Rydberg blockade on a 34-site patch of the honeycomb lattice, at detuning Δ = 2

34 atoms sit on a triangular grid of spacing 1 (dots are empty):
 .   .   .   .   .   .   1   .   .
   .   2   3   .   4   5   .   6   7
 .   8   .   9  10   .  11  12   .
   .  13  14   .  15  16   .  17   .
 .  18   .  19  20   .  21  22   .
   .  23  24   .  25  26   .  27   .
28  29   .  30  31   .  32  33   .
   .   .  34   .   .   .   .   .   .
A radius of 2.3 blockades 141 pairs. No such pair may be doubly excited. In units of half the Rabi frequency, H = −Σ σˣᵢ − Δk on the allowed configurations, where k counts excited atoms and Δ = 2. Bound the lowest energy E₀.

Bounds, including those on Hψ/ψ, ⟨k⟩ and the cliques' levels, are rounded outwards (lower ones down, upper ones up). Widths come from the printed bounds.

Keeping the blockade only inside the cliques {1}, {2,3,8,9,13,14}, {4,5,10,11,15,16}, {6,7,12,17}, {18,23,28,29}, {19,20,24,25,30,31}, {21,22,26,27,32,33}, {34} enlarges the space, which can only lower the energy. Each clique is then a superatom whose drive grows as √size, with lowest level −(2 + √(4 + 4×6))/2 > −3.646, −(2 + √(4 + 4×4))/2 > −3.237 and −(2 + √(4 + 4×1))/2 > −2.415, so E₀ ≥ −4×3.646 − 2×3.237 − 2×2.415 = −25.888.

Off-diagonal elements are ≤ 0, so E₀ ≥ min Hψ/ψ for any ψ > 0 (Barta). The N(k) configurations with k excitations leave at most F(k) atoms free to be excited. Take ψ = 0.75ᵏ. Then Hψ/ψ (last column) is lowest for an excited set that leaves the most free:
k | N | such a set | its free atoms | F | −k/0.75 − 2k − 0.75F ≥
0 | 1 | {} | {1…34} | 34 | −25.5
1 | 34 | {7} | {1…5,8,9,10,11,13,14,15,16,18…34} | 30 | −25.84
2 | 420 | {1,7} | {2,3,8,9,10,13,14,15,16,18…34} | 26 | −26.17
3 | 2400 | {1,7,28} | {2,3,8,9,10,13,14,15,16,19,20,21,22,24,25,26,27,30…34} | 22 | −26.5
4 | 6714 | {1,7,28,34} | {2,3,8,9,10,13,14,15,16,19,20,21,22,25,26,27,32,33} | 18 | −26.84
5 | 8940 | {1,2,7,28,34} | {10,15,16,19,20,21,22,25,26,27,32,33} | 12 | −25.67
6 | 5101 | {1,2,7,10,18,34} | {21,22,25,26,27,32,33} | 7 | −25.25
7 | 934 | {1,2,7,10,18,25,34} | {22,27,33} | 3 | −25.59
8 | 25 | {1,2,7,10,18,22,25,34} | {} | 0 | −26.67
So this ψ gives E₀ ≥ −26.84. From above, ψ = 0.9ᵏ weights the rows by N×0.81ᵏ ≈ 1, 27.5, 276, 1275, 2890, 3117, 1441, 214, 4.63. The unrounded weights give ⟨k⟩ ≥ 4.513, so E₀ ≤ −(2 + 2/0.9)⟨k⟩ ≤ −19.05.

Now let ψ be any function of k. Barta gives E₀ ≥ −25.8 if every ratio r(k) = ψ(k+1)/ψ(k) has F(k)r(k) ≤ 25.8 − 2k − k/r(k−1). Rounding each down:
  r(0) = 25.8/34 → 0.7588
  r(1) = (25.8 − 2 − 1/0.7588)/30 → 0.7494
  r(2) = (25.8 − 4 − 2/0.7494)/26 → 0.7358
  r(3) = (25.8 − 6 − 3/0.7358)/22 → 0.7146
  r(4) = (25.8 − 8 − 4/0.7146)/18 → 0.6779
  r(5) = (25.8 − 10 − 5/0.6779)/12 → 0.702
  r(6) = (25.8 − 12 − 6/0.702)/7 → 0.7504
  r(7) = (25.8 − 14 − 7/0.7504)/3 → 0.8238
and finally 25.8 − 16 − 8/0.8238 ≈ 0.089 ≥ 0. This is a tridiagonal eigenproblem with squared off-diagonals (k+1)F(k) = 34, 60, 78, 88, 90, 72, 49, 24. Rayleigh's upper bound replaces F(k) by its mean (k+1)N(k+1)/N(k), giving 34, 2²×420/34 ≈ 49.4, 3²×2400/420 ≈ 51.4, 4²×6714/2400 ≈ 44.8, 5²×8940/6714 ≈ 33.3, 6²×5101/8940 ≈ 20.5, 7²×934/5101 ≈ 8.97, 8²×25/934 ≈ 1.71.

Barta's and Rayleigh's bounds, each optimized separately, with parameters counted after symmetry and widths relative to the 5.0368 that driving provably gains below −16:
  ψ(k), from the two tridiagonal eigenvalues (8 parameters): [−25.7962, −19.2221], 131%
  a factor per excited atom (17 parameters, 0.3 s): [−24.0754, −20.8693], 64%
  × a function of k (24 parameters, 0.8 s): [−22.9633, −20.8876], 41%
  × a factor per free atom (39 parameters, 2 s): [−21.7229, −21.0100], 14%
  eigenvector (all 24,569 configurations, 0.1 s): [−21.0369, −21.0368]

Elsewhere ψ(k) gives [−7.05, −6.10] at Δ = −4, [−16.58, −12.24] at Δ = 0 and [−161.21, −160.08] at Δ = 20. For large Δ the ends approach −8Δ − 24/Δ and −8Δ − 1.71/Δ.